The Ising ferromagnet in a field on the bilayer triangular lattice, from its Lee–Yang zeros

The infinite bilayer triangular lattice has sites A and B in each cell (r₁,r₂). The bonds are A–A(1,0), A–A(0,1), A–A(1,−1), A–B, B–B(1,0), B–B(0,1), B–B(1,−1) and their translates, where a bare letter means cell 0. Relative to all spins up, each bond of unlike spins has weight u = e^(−2βJ) = 3/4, and each down spin z = e^(−2βh) = 1/4. Bound p = lim (ln Z)/N per site.

Bounds are rounded outwards (lower ones down, upper ones up), and the table's gaps come from the printed numbers.

By Lee and Yang all zeros lie at z = e^(iθ), so p is the mean of g(x) = ½ ln(9/16 + (1/4)x) over x = 2 − 2cos θ in [0, 4], and g's derivatives alternate in sign. The cluster expansion p = Σ bₖzᵏ gives cₖ = ⟨cos kθ⟩ = −k bₖ, and then ⟨x⟩ = 2 − 2c₁, ⟨x²⟩ = 6 − 8c₁ + 2c₂, and so on.

A cell has two sites of coordination 7, seven bonds, four triangles and nine four-rings. Expanding the density of down spins on Weitz's tree of self-avoiding walks gives:
b₁ = u⁷, so c₁ ≈ −0.1335
b₂ = (7/2)u¹² − 4u¹⁴, so c₂ ≈ −0.07919
b₃ = 2u¹⁵ + 15u¹⁷ − 43u¹⁹ + (79/3)u²¹, so c₃ ≈ −0.06089
b₄ = 3u¹⁸ + (39/2)u²⁰ + 41u²² − (1423/4)u²⁴ + 506u²⁶ − 214u²⁸, so c₄ ≈ −0.05032
b₅ = 6u²¹ + 39u²³ + 96u²⁵ − 172u²⁷ − 2263u²⁹ + 6367u³¹ − 6027u³³ + (9771/5)u³⁵, so c₅ ≈ −0.04280
b₆ = 15u²⁴ + 90u²⁶ + (501/2)u²⁸ − 144u³⁰ − 3492u³² − 8622u³⁴ + (182858/3)u³⁶ − 102804u³⁸ + 72971u⁴⁰ − (57652/3)u⁴², so c₆ ≈ −0.03700

For k = 0, 1, …, the moments mₖ = ⟨xᵏ⟩ begin 1, 18571/8192, then about 6.90949, 23.1760, 81.3891, 293.617. The means of (4 − x)xᵏ begin 14197/8192, then about 2.15838, 4.46195, 11.3149, 31.9398. These means, and the rules and series below, use the unrounded cₖ.

A Gauss, Radau or Lobatto rule replaces the spectrum by a few weighted nodes with the same moments up to order K, fixing none, one or both ends of x's range as nodes. The others are the roots of a polynomial that is orthogonal under the weight which vanishes at those ends. The rule integrates a Hermite interpolant of g, whose remainder has one sign, so rules with a node at 0 give lower bounds and the others upper bounds.
K = 1: Lobatto gives 0.4333 g(0) + 0.5667 g(4) ≈ −0.125 + 0.126, so p ≥ 0.001.
   Gauss gives g(2.267), so p ≤ 0.061.
K = 2: Radau gives 0.25622 g(0) + 0.74378 g(3.0479) ≈ −0.073710 + 0.104507, so p ≥ 0.0307.
   Radau gives 0.62915 g(1.2454) + 0.37085 g(4) ≈ −0.0424 + 0.0828, so p ≤ 0.0404.
K = 3: Lobatto gives 0.17224 g(0) + 0.5402 g(2.067) + 0.2876 g(4) ≈ −0.0496 + 0.0206 + 0.0642, so p ≥ 0.0352.
   Gauss, from the roots of x² − 4.24347x + 2.71032, gives 0.44575 g(0.78329) + 0.55425 g(3.4602) ≈ −0.06166 + 0.09865, so p ≤ 0.0370.
K = 4: Radau, from the roots of x² − 5.07941x + 5.25817, gives 0.12415 g(0) + 0.418428 g(1.44795) + 0.45742 g(3.6315) ≈ −0.03572 − 0.01643 + 0.08817, so p ≥ 0.03602.
   Radau, from the roots of x² − 3.24601x + 1.46805, gives 0.33831 g(0.54315) + 0.434451 g(2.70286) + 0.22724 g(4) ≈ −0.060748 + 0.046415 + 0.050707, so p ≤ 0.03638.

Gaps are relative to the last row's midpoint, p ≈ 0.0362.
K | p ≥ | p ≤ | gap/p
5 | 0.036182 | 0.036254 | 0.20%
6 | 0.036213 | 0.036229 | 0.044%
7 | 0.0362203 | 0.0362236 | 0.0091%
These rules and 7 exact moments took 1 s. The cluster expansion begins with about 0.03337 + 0.002475 + 0.0003171 + 4.914×10⁻⁵ ≈ 0.03621. Over a range of z, until the bounds grow wide, K = 7 gives:
z | p ≥ | p ≤
1/10 | 0.013765 | 0.013766
1/4 | 0.036220 | 0.036224
1/2 | 0.07994 | 0.08068
3/4 | 0.128 | 0.144

The magnetization is M = ⟨(15/16)/(9/16 + (1/4)x)⟩. That function's derivatives have the opposite signs, so the K = 7 rules swap sides and give 0.920934 ≤ M ≤ 0.920986. Using only |cₖ| ≤ 1 beyond order 7 would leave a gap of 4.9×10⁻⁶ in p, 1.5 times the one in the row K = 7.